A sum of squares for an Ising–XXZ model on two triangles that share a side

Each site has a spin ½ with Pauli matrices X, Y, Z, and a string is a product of these. Enclose the lowest eigenvalue E₀ of
  (a) H = 4Z₁Z₂ + 4Z₁Z₃ + 4Z₂Z₃ + 4Z₂Z₄ + 4Z₃Z₄ + X₁X₂ + Y₁Y₂ + X₃X₄ + Y₃Y₄
  (b) H = 3Z₁Z₂ − Z₁Z₃ + 3Z₂Z₃ − Z₂Z₄ + 3Z₃Z₄ + X₁X₂ + Y₁Y₂ + X₃X₄ + Y₃Y₄

Bounds are rounded outwards (lower ones down, upper ones up). Percentages come from the rounded numbers as printed.

(a) Giving each term its own lowest eigenvalue, E₀ ≥ −24. The aim is to write the energy as a constant plus squares A†A, whose means cannot be negative. H is unchanged by the site permutation (1 4)(2 3). Average the ground state over the group that this generates, and write ≃ between operators that then have equal means. Then H ≃ 8Z₁Z₂ + 8Z₁Z₃ + 4Z₂Z₃ + 2X₁X₂ + 2Y₁Y₂. In A†A, two strings with real coefficients leave a cross term only if they commute, and a relative factor i reverses that. Take
  A₁ = 3 + 4Z₁Z₃ + 2Z₂Z₃ + X₁X₂ + Y₃Y₄
    A₁² = 31 + 24Z₁Z₃ + 12Z₂Z₃ + 6X₁X₂ + 6Y₃Y₄ + 16Z₁Z₂ + 2X₁X₂Y₃Y₄ ≃ 31 + 24Z₁Z₃ + 12Z₂Z₃ + 6X₁X₂ + 6Y₁Y₂ + 16Z₁Z₂ + 2Y₁Y₂X₃X₄
Let W = A₁², and compare it with the energy term by term:
operator | coefficient in W | in 3H
Z₁Z₂ | 16 | 24
Z₁Z₃ | 24 | 24
Z₂Z₃ | 12 | 12
X₁X₂ | 6 | 6
Y₁Y₂ | 6 | 6
Y₁Y₂X₃X₄ | 2 | 0
1 | 31 | 0
So 3H ≃ W − 31 + 8Z₁Z₂ − 2Y₁Y₂X₃X₄. As ⟨W⟩ ≥ 0 and no string's mean exceeds 1 in size, E₀ ≥ (−31 − 8 − 2)/3 = −41/3 ≥ −13.6667.

For an upper bound, take these blocks side by side (unnormalized, with Z = 1 on ↑):
  4|↑↓⟩ − |↓↑⟩ on sites 1 and 2, with ⟨Z₁⟩ = 15/17, ⟨Z₂⟩ = −15/17, ⟨X₁X₂⟩ = ⟨Y₁Y₂⟩ = −8/17, ⟨Z₁Z₂⟩ = −1
  |↑↓⟩ − 4|↓↑⟩ on sites 3 and 4, with ⟨Z₃⟩ = −15/17, ⟨Z₄⟩ = 15/17, ⟨X₃X₄⟩ = ⟨Y₃Y₄⟩ = −8/17, ⟨Z₃Z₄⟩ = −1
A term's mean is the product of its parts' means in the blocks. This gives ⟨H⟩ = 4·(−1) + 4·(15/17)·(−15/17) + 4·(−15/17)·(−15/17) + 4·(−15/17)·(15/17) + 4·(−1) − 8/17 − 8/17 − 8/17 − 8/17 = −3756/289 ≤ −12.9965.

Hence −13.6667 ≤ E₀ ≤ −12.9965, a gap of 5.2% of the trial energy's depth below the spectrum's mean (at 0). Numerically (uncertified) E₀ ≈ −13.6569, so the upper bound has 99% of the slack.

(b) Term by term, E₀ ≥ −15. Average as before. Then H ≃ 6Z₁Z₂ − 2Z₁Z₃ + 3Z₂Z₃ + 2X₁X₂ + 2Y₁Y₂. Take
  A₁ = 6 + Z₂Z₃ + 4X₃X₄ + 5Y₃Y₄ + 6iZ₂X₃Y₄
    A₁†A₁ = 114 + 72Z₂Z₃ + 48X₃X₄ + 48Y₃Y₄ − 40Z₃Z₄ − 48Z₂Z₄ ≃ 114 + 72Z₂Z₃ + 48X₁X₂ + 48Y₁Y₂ − 40Z₁Z₂ − 48Z₁Z₃
Let W = A₁†A₁:
operator | in W | in 24H
Z₁Z₂ | −40 | 144
Z₁Z₃ | −48 | −48
Z₂Z₃ | 72 | 72
X₁X₂ | 48 | 48
Y₁Y₂ | 48 | 48
1 | 114 | 0
So 24H ≃ W − 114 + 184Z₁Z₂. Thus E₀ ≥ (−114 − 184)/24 = −149/12 ≥ −12.4167.

For an upper bound, take these blocks side by side:
  |↑↓⟩ − 5|↓↑⟩ on sites 1 and 2, with ⟨Z₁⟩ = −12/13, ⟨Z₂⟩ = 12/13, ⟨X₁X₂⟩ = ⟨Y₁Y₂⟩ = −5/13, ⟨Z₁Z₂⟩ = −1
  |↑↓⟩ − 5|↓↑⟩ on sites 3 and 4, with ⟨Z₃⟩ = −12/13, ⟨Z₄⟩ = 12/13, ⟨X₃X₄⟩ = ⟨Y₃Y₄⟩ = −5/13, ⟨Z₃Z₄⟩ = −1
This gives ⟨H⟩ = 3·(−1) − (−12/13)·(−12/13) + 3·(12/13)·(−12/13) − (12/13)·(12/13) + 3·(−1) − 5/13 − 5/13 − 5/13 − 5/13 = −1994/169 ≤ −11.7988.

Hence −12.4167 ≤ E₀ ≤ −11.7988, a gap of 5.2% of the trial energy's depth below the spectrum's mean (at 0). Numerically E₀ ≈ −12.4031, so the upper bound has 98% of the slack.